A self-gravitating Bose mixture of 4 + 5 particles with masses 1 and 5

In the 3D continuum (ħ = 1), 4 bosons A of mass 1 and 5 bosons B of mass 5 attract through −g/r, with g = 1 for AA, 25 for BB and 5 for AB. Bound the lowest energy E at zero total momentum.

Final and intermediate bounds are rounded outwards (lower ones down, upper ones up). Gaps come from the printed bounds.

1. Sharing the kinetic energy. Give like pairs k = (pᵢ − pⱼ)/2, and unlike ones, with i in A, k = xpᵢ − ypⱼ, where x + y = 1. Each k is conjugate to its pair's separation, so if the kinetic energy is Σ ak², H is a sum of hydrogen atoms, each at least −g²/(4a). Let S and S′ be each species' sum of p², and ±Q its total momentum. Then Σ k² is (4S − Q²)/4 over AA, (5S′ − Q²)/4 over BB, and 5x²S + 4y²S′ + 2xyQ² over AB. Matching the kinetic energy fixes the three a. The best x below comes from a scan.
x = 5/6: (2/29)(4S − Q²)/4 + (2/29)(5S′ − Q²)/4 + (18/145)(125S/36 + S′/9 + 5Q²/18) = S/2 + S′/10,
so E ≥ −(6·1²/(2/29) + 10·25²/(2/29) + 20·5²/(18/145))/4 = −426329/18 ≥ −23690.
x = 0.9: (26/2401)(4S − Q²)/4 + (914/12005)(5S′ − Q²)/4 + (290/2401)(4.05S + S′/25 + 0.18Q²) = S/2 + S′/10,
so E ≥ −(6·1²/(26/2401) + 10·25²/(914/12005) + 20·5²/(290/2401))/4 ≥ −21700.

2. Local energy. For ψ > 0, E is at least the least Hψ/ψ (Barta). Take a product of e^(−cr) over pairs, with c = μg and μ the reduced mass. Every 1/r cancels, each pair leaves −c²/(2μ), and each angle leaves −w cos θ, with w the product of the corner's two c over its mass. Maximize each triangle's three angles together. With unit vectors eᵢ along the opposite sides, taken round the triangle, Σ wᵢ cos θᵢ = w₁w₂w₃(Σ 1/wᵢ² − |Σ eᵢ/wᵢ|²)/2. Drop the square, unless one 1/w outweighs the other two: then the maximum is on a line, the two larger w less the smallest. Here c = 1/2 for AA, 125/2 for BB and 25/6 for AB, and the pairs leave −6·(1/4) − 10·(3125/4) − 20·(125/12) = −24067/3.
Four triangles AAA: w = 1/4, 1/4, 1/4 give at most 3·(1/4)/2 = 0.375
30 triangles AAB: w = 25/12, 25/12, 125/36 give at most ((125/36)·(25/12)/(25/12) + (125/36)·(25/12)/(25/12) + (25/12)·(25/12)/(125/36))/2 ≤ 4.098
40 triangles ABB: w = 625/36, 625/12, 625/12 give at most 625/12 + 625/12 − 625/36 ≤ 86.81
Ten triangles BBB: w = 3125/4, 3125/4, 3125/4 give at most 3·(3125/4)/2 ≤ 1172
So E ≥ −24067/3 − 4·0.375 − 30·4.098 − 40·86.81 − 10·1172 ≥ −23340.

3. Product states. Any state bounds E from above, by −V²/(4T) after the best dilation, where V is its attraction and T its kinetic energy less the centre of mass's. N particles of mass m add N(1/m − 1/29)⟨p²⟩/2 to T. Clouds from e^(−ar) and e^(−br) have ⟨1/r₁₂⟩ = ab(a² + 3ab + b²)/(a + b)³, which is 5a/8 at a = b. For e^(−ar²/2) and e^(−br²/2) it's 2√(ab/(π(a + b))). T is 56/29 of an A's ⟨p²⟩ plus 12/29 of a B's.
With A in e^(−2r) and B in e^(−15r), T = (56/29)·4 + (12/29)·225 = 2924/29 and V = 6·5·2/8 + 250·5·15/8 + 100·2·15·(2² + 3·2·15 + 15²)/17³ ≥ 2546.0. So E ≤ −2546.0²/(4·(2924/29)) ≤ −16070.
With A in e^(−r²/2) and B in e^(−20r²), T = 1.5·(56/29 + (12/29)·40) = 804/29 and V = (2/√π)(6·√(1/2) + 250·√20 + 100·√(40/41)) ≥ 1377.8. So E ≤ −1377.8²/(4·(804/29)) ≤ −17110.

Result: −21700 ≤ E ≤ −17110. Relative to the trial state's total binding, 17110, the gaps are 38.5% (shared kinetic energy at x = 5/6), 26.8% (shared kinetic energy at x = 0.9) and 36.4% (local energy).

Second case. 4 bosons A of mass 1 and 5 bosons B of mass 5 attract through −g/r, with g = 1 for AA, 1 for BB and 1 for AB.

1. Sharing the kinetic energy.
x = 5/6: (2/29)(4S − Q²)/4 + (2/29)(5S′ − Q²)/4 + (18/145)(125S/36 + S′/9 + 5Q²/18) = S/2 + S′/10,
so E ≥ −(6·1²/(2/29) + 10·1²/(2/29) + 20·1²/(18/145))/4 = −1769/18 ≥ −98.3.
x = 0.79: (24226/229441)(4S − Q²)/4 + (71314/1147205)(5S′ − Q²)/4 + (29000/229441)(3.1205S + 0.1764S′ + 0.3318Q²) = S/2 + S′/10,
so E ≥ −(6·1²/(24226/229441) + 10·1²/(71314/1147205) + 20·1²/(29000/229441))/4 ≥ −94.0.

2. Local energy. Here c = 1/2 for AA, 5/2 for BB and 5/6 for AB, and the pairs leave −6·(1/4) − 10·(5/4) − 20·(5/12) = −67/3.
Four triangles AAA: w = 1/4, 1/4, 1/4 give at most 3·(1/4)/2 = 0.375
30 triangles AAB: w = 5/12, 5/12, 5/36 give at most 5/12 + 5/12 − 5/36 ≤ 0.6945
40 triangles ABB: w = 25/36, 5/12, 5/12 give at most ((25/36)·(5/12)/(5/12) + (25/36)·(5/12)/(5/12) + (5/12)·(5/12)/(25/36))/2 ≤ 0.8195
Ten triangles BBB: w = 5/4, 5/4, 5/4 give at most 3·(5/4)/2 = 1.875
So E ≥ −67/3 − 4·0.375 − 30·0.6945 − 40·0.8195 − 10·1.875 = −57719/600 ≥ −96.2.

3. Product states. T is 56/29 of an A's ⟨p²⟩ plus 12/29 of a B's.
With A in e^(−4r) and B in e^(−9r), T = (56/29)·16 + (12/29)·81 = 1868/29 and V = 6·5·4/8 + 10·5·9/8 + 20·4·9·(4² + 3·4·9 + 9²)/13³ ≥ 138.43. So E ≤ −138.43²/(4·(1868/29)) ≤ −74.3.
With A in e^(−r²) and B in e^(−9r²/2), T = 1.5·((56/29)·2 + (12/29)·9) = 330/29 and V = (2/√π)(6·√1 + 10·√(9/2) + 20·√(18/11)) ≥ 59.575. So E ≤ −59.575²/(4·(330/29)) ≤ −77.9.

Result: −94.0 ≤ E ≤ −77.9. Relative to the trial state's total binding, 77.9, the gaps are 26.2% (shared kinetic energy at x = 5/6), 20.7% (shared kinetic energy at x = 0.79) and 23.5% (local energy). Alone, each species' energy is at least −N²(N − 1)mg²/16 (Hall–Post), or −3 − 125/4 in all, so mixing gains at least 43.6.

Third case. 4 bosons A of mass 1 and 5 bosons B of mass 5 attract through −g/r, with g = 1 for AA, 2 for BB and 3 for AB.

1. Sharing the kinetic energy.
x = 0.8: (7/72)(4S − Q²)/4 + (23/360)(5S′ − Q²)/4 + (145/1152)(3.2S + 0.16S′ + 0.32Q²) = S/2 + S′/10,
so E ≥ −(6·1²/(7/72) + 10·2²/(23/360) + 20·3²/(145/1152))/4 ≥ −529.5.

2. Local energy. Here c = 1/2 for AA, 5 for BB and 5/2 for AB, and the pairs leave −6·(1/4) − 10·5 − 20·(15/4) = −253/2.
Four triangles AAA: w = 1/4, 1/4, 1/4 give at most 3·(1/4)/2 = 0.375
30 triangles AAB: w = 5/4, 5/4, 5/4 give at most 3·(5/4)/2 = 1.875
40 triangles ABB: w = 25/4, 5/2, 5/2 give at most ((25/4)·(5/2)/(5/2) + (25/4)·(5/2)/(5/2) + (5/2)·(5/2)/(25/4))/2 = 6.75
Ten triangles BBB: w = 5, 5, 5 give at most 3·5/2 = 7.5
So E ≥ −253/2 − 4·0.375 − 30·1.875 − 40·6.75 − 10·7.5 = −2117/4 ≥ −529.3.

3. Product states. T is 56/29 of an A's ⟨p²⟩ plus 12/29 of a B's.
With A in e^(−7r) and B in e^(−15r), T = (56/29)·49 + (12/29)·225 = 5444/29 and V = 6·5·7/8 + 20·5·15/8 + 60·7·15·(7² + 3·7·15 + 15²)/22³ ≥ 562.23. So E ≤ −562.23²/(4·(5444/29)) ≤ −420.9.
With A in e^(−r²/2) and B in e^(−2r²), T = 1.5·(56/29 + (12/29)·4) = 156/29 and V = (2/√π)(6·√(1/2) + 20·√2 + 60·√0.8) ≥ 97.257. So E ≤ −97.257²/(4·(156/29)) ≤ −439.5.

Result: −529.3 ≤ E ≤ −439.5. Relative to the trial state's total binding, 439.5, the gaps are 20.5% (shared kinetic energy at x = 0.8) and 20.4% (local energy). Alone, each species' energy is at least −N²(N − 1)mg²/16 (Hall–Post), or −3 − 125 in all, so mixing gains at least 311.5.